Freezing one spin at a time: a lower bound for a 3×3 torus in the Hubbard model

The nine sites have one orbital each, and the 18 bonds are 1–2–3, 4–5–6, 7–8–9, 1–3, 1–4, 1–7, 2–5, 2–8, 3–6, 3–9, 4–6, 4–7, 5–8, 6–9 and 7–9. The Hamiltonian is H = −t Σ hᵢⱼ + U Σ nᵢ↑nᵢ↓, where hᵢⱼ = Σσ (c†ᵢσ cⱼσ + h.c.) hops along a bond. Here t = 1 and U = 6, so energies are in units of t.

We bound E₀, the lowest energy of this finite lattice model with four electrons, from below using only 9×9 matrices.

Bounds are rounded outwards (lower ones down, upper ones up), unless marked “about”. Percentages come from the printed numbers.

The one-electron levels are −4, −1 (four times) and 2 (four times), so four free electrons leave an open shell, with two in the four orbitals at −1. Minimizing the one-body part and the interaction separately gives about −10.00. From above, the best determinant found, with Sᶻ = 1, gives −8.234 and a Lanczos vector of spin 1 over 1296 determinants gives E₀ ≤ −8.859, a correlation energy of 0.625.

Every multiplet has a state with two electrons of each spin. Write H = H↑ + H↓, where H↑ has the up spins' one-body terms and half of the interaction. The down electrons don't move in H↑ (a Falicov–Kimball model), so its minimum is found by freezing them on two sites, raising those by 3, and filling the lowest two levels. H↓ has the same minimum. There are 36 patterns, in 2 symmetry classes, and all were bounded in interval arithmetic in <0.01 s. A bond is cut if just one of its ends holds a frozen electron.

frozen on | equivalent patterns | bonds cut | moving electrons there | energy ≥
{1, 2} | 18 | 6 | not unique | −4.6201
{2, 4} | 18 | 8 | not unique | −4.5722

With {1, 2} frozen, the filled levels are −3.620 and −1, and the next is −1.000. No pattern cuts fewer than its six bonds. Before rounding, the filled levels add up to the table's first energy, so E₀ ≥ 2×(−4.6201) = −9.2402. That closes 67% of the distance from −10.00 to the upper bound and leaves 61% of the correlation energy. A term Σ wᵢ(nᵢ↑ − nᵢ↓) can be moved from one half to the other, but all sites are equivalent and the bound is concave in w, so that gains nothing. For other U and electron numbers N the same steps give:

U | N | a lowest pattern at w = 0 | bonds cut | E₀ ≥ | E₀ ≤ (determinant)
−4 | 4 | {2, 4} | 8 | −14.376 | −12.935
0.5 | 4 | {1, 2} | 6 | −9.895 | −9.834
2 | 4 | {1, 2} | 6 | −9.641 | −9.351
4 | 4 | {1, 2} | 6 | −9.404 | −8.750
8 | 4 | {1, 2} | 6 | −9.124 | −7.830
16 | 4 | {1, 2} | 6 | −8.872 | −7.057
6 | 2 | {1} | 4 | −7.610 | −7.333
6 | 6 | {3, 5, 7} | 12 | −10.550 | −8.666
6 | 8 | {2, 3, 4, 7} | 12 | −9.316 | −6.302
6 | 10 | {2, 3, 5, 6, 7} | 12 | −3.057 | 0.212